Borromean windows of AAABB and its parts, in Gaussian wells

Particles move in the three-dimensional continuum at zero total momentum, with H = Σkᵢpᵢ² + gΣxᵢⱼ v(rᵢⱼ), p = −i∇ and v(r) = −exp(−r²). Here k = ħ²/2m is 1 for A and 1/10 for B, and x is 1.8 for AA, 1 for AB and 0.091 for BB. Like particles are bosons. For AAA, AAB, ABB, AAAB, AABB and AAABB, numbered as written, bound the critical g above which H has negative spectrum. Which can be bound while none of their parts is?

Bounds are rounded outwards (lower ones down, upper ones up), which can only narrow a proved window. The table's ratios come from the printed bounds, and are also rounded outwards.

Counting nodes at zero energy shows that p² + gv first binds at g₀ ∈ [2.684, 2.6841]. So a pair binds at g₀(kᵢ + kⱼ)/x, which is in [2.982, 2.983] for AA, [2.952, 2.953] for AB and [5.898, 5.900] for BB.
If the kinetic energy T is at least Σaᵢⱼpᵢⱼ², with each pᵢⱼ conjugate to rᵢⱼ, then H ≥ 0 for g ≤ g₀ min(a/x). The naive shares (kᵢ + kⱼ)/(number of bodies − 1) drop each pair's overall motion, and Hall and Post's (kᵢ + kⱼ)(mᵢ + mⱼ)/Σm do not. Better still, take a simplex with squared edges Dᵢⱼ, put (Dⱼₗ − Dᵢₗ)/2Dᵢⱼ of each spectator's pₗ into pᵢⱼ, match T whenever pᵢ = −pⱼ and the rest vanish, and tune D until a is nearly proportional to x. Shares and their equations are exact rationals, used unrounded, and decimals of a/x are rounded down. In the other direction, a trial state has negative energy above g = ⟨T⟩/⟨−Σxv⟩.

AAA. For AA, the naive a/x = 5/9 gives 1.491, and Hall and Post's 20/27 gives 1.988. A Gaussian with ⟨r²⟩ ≈ 3.00 has ⟨T⟩ ≤ 3.001 and ⟨Σxv⟩ ≤ −1.039, so its energy is negative from g = 2.889.

AAB. For AA and AB, the naive a/x = (5/9, 11/20) gives 1.476, and Hall and Post's (5/27, 1.008) gives only 0.497. Edges D₁₂ = 24 and D₁₃ = 17 give p₁₂ = (p₁ − p₂)/2 and p₁₃ = (p₁ − p₃)/2 − (7/34)p₂. Matching needs
a₁₂ + (288/289) a₁₃ = 2
(1/4) a₁₂ + (314/289) a₁₃ = 11/10
so T = (778/605) p₁₂² + (867/1210) (p₁₃² + p₂₃²). Now a/x ≥ (0.7144, 0.7165), and nothing binds up to 1.917. A Gaussian with ⟨r²⟩ ≈ (3.62, 2.67) has ⟨T⟩ ≤ 2.010 and ⟨Σxv⟩ ≤ −0.7173, so its energy is negative from g = 2.803.

ABB. For AB and BB, the naive a/x = (11/20, 1.098) gives 1.476, and Hall and Post's (0.5761, 2.093) gives 1.546. Edges D₁₂ = 38 and D₂₃ = 23 give p₁₂ = (p₁ − p₂)/2 − (15/76)p₃ and p₂₃ = (p₂ − p₃)/2. Matching needs
1.4863 a₁₂ + (1/4) a₂₃ ≈ 1.1
0.1832 a₁₂ + a₂₃ ≈ 0.2
so T ≈ 0.7289 (p₁₂² + p₁₃²) + 0.06649 p₂₃². Now a/x ≥ (0.7288, 0.7306), and nothing binds up to 1.956. A Gaussian with ⟨r²⟩ ≈ (3.10, 1.94) has ⟨T⟩ ≤ 1.136 and ⟨Σxv⟩ ≤ −0.3987, so its energy is negative from g = 2.850.

AAAB. For AA and AB, the naive a/x = (10/27, 11/30) gives 0.984, and Hall and Post's (0.1709, 0.9307) gives only 0.458. Edges D₁₂ = 36 and D₁₄ = 25 give p₁₂ = (p₁ − p₂)/2 and p₁₄ = (p₁ − p₄)/2 − (11/50)(p₂ + p₃). Matching needs
(3/2) a₁₂ + (648/625) a₁₄ = 2
(1/2) a₁₂ + (723/625) a₁₄ = 11/10
so T = (188/195) (p₁₂² + p₁₃² + p₂₃²) + (125/234) (p₁₄² + p₂₄² + p₃₄²). Now a/x ≥ (0.5356, 0.5341), and nothing binds up to 1.433. A Gaussian with ⟨r²⟩ ≈ (3.48, 2.50) has ⟨T⟩ ≤ 3.315 and ⟨Σxv⟩ ≤ −1.581, so its energy is negative from g = 2.097.

AABB. For AA, AB and BB, the naive a/x = (10/27, 11/30, 0.7326) gives 0.984, and Hall and Post's (0.1010, 11/20, 1.998) gives only 0.271. Edges D₁₂ = 113, D₁₃ = 80 and D₃₄ = 43 give p₁₂ = (p₁ − p₂)/2, p₁₃ = (p₁ − p₃)/2 − (33/160)p₂ − (37/160)p₄ and p₃₄ = (p₃ − p₄)/2. Matching needs
a₁₂ + 1.9952 a₁₃ ≈ 2
(1/4) a₁₂ + 1.6216 a₁₃ + (1/4) a₃₄ ≈ 1.1
0.2889 a₁₃ + a₃₄ ≈ 0.2
so T ≈ 0.9555 p₁₂² + 0.5235 (p₁₃² + p₁₄² + p₂₃² + p₂₄²) + 0.04876 p₃₄². Now a/x ≥ (0.5308, 0.5234, 0.5358), and nothing binds up to 1.404. A Gaussian with ⟨r²⟩ ≈ (3.90, 2.84, 1.60) has ⟨T⟩ ≤ 2.280 and ⟨Σxv⟩ ≤ −1.106, so its energy is negative from g = 2.062.

AAABB. For AA, AB and BB, the naive a/x = (5/18, 11/40, 0.5494) gives 0.738, and Hall and Post's (0.09661, 0.5260, 1.911) gives only 0.259. Edges D₁₂ = 91, D₁₄ = 63 and D₄₅ = 32 give p₁₂ = (p₁ − p₂)/2, p₁₄ = (p₁ − p₄)/2 − (2/9)(p₂ + p₃) − (31/126)p₅ and p₄₅ = (p₄ − p₅)/2. Matching needs
(3/2) a₁₂ + (169/81) a₁₄ = 2
(1/2) a₁₂ + 1.7120 a₁₄ + (1/4) a₄₅ ≈ 1.1
0.3870 a₁₄ + a₄₅ ≈ 0.2
so T ≈ 0.7536 (p₁₂² + p₁₃² + p₂₃²) + 0.4168 (p₁₄² + p₁₅² + p₂₄² + p₂₅² + p₃₄² + p₃₅²) + 0.03871 p₄₅². Now a/x ≥ (0.4186, 0.4167, 0.4254), and nothing binds up to 1.118. A Gaussian with ⟨r²⟩ ≈ (3.75, 2.68, 1.44) has ⟨T⟩ ≤ 3.521 and ⟨Σxv⟩ ≤ −2.149, so its energy is negative from g = 1.639.

Sums of correlated Gaussians (their number and time in brackets) give upper bounds. The last column is the critical g relative to the g at which one of the cluster's pairs first binds, so it is at most 1.
cluster | critical g ≥ | ≤, small basis | ≤, large basis | ratio
AAA | 1.988 | 2.370 (8, 0.3 s) | 2.368 (32, 2.9 s) | [0.666, 0.795]
AAB | 1.917 | 2.305 (8, 0.1 s) | 2.296 (32, 1.6 s) | [0.649, 0.778]
ABB | 1.956 | 2.334 (8, 0.2 s) | 2.329 (32, 1.5 s) | [0.662, 0.789]
AAAB | 1.433 | 1.826 (6, 0.4 s) | 1.816 (28, 4.8 s) | [0.485, 0.616]
AABB | 1.404 | 1.781 (10, 0.5 s) | 1.778 (48, 9.3 s) | [0.475, 0.603]
AAABB | 1.118 | 1.459 (6, 1.0 s) | 1.454 (28, 19 s) | [0.378, 0.493]
AAA is bound with no bound part for 2.368 < g ≤ 2.982. AAB is bound with no bound part for 2.296 < g ≤ 2.952. ABB is bound with no bound part for 2.329 < g ≤ 2.952. AAAB is bound with no bound part for 1.816 < g ≤ 1.917. AABB is bound with no bound part for 1.778 < g ≤ 1.917. AAABB has negative spectrum before any pair does, but AABB is only excluded up to 1.404, so which of them binds first is undecided.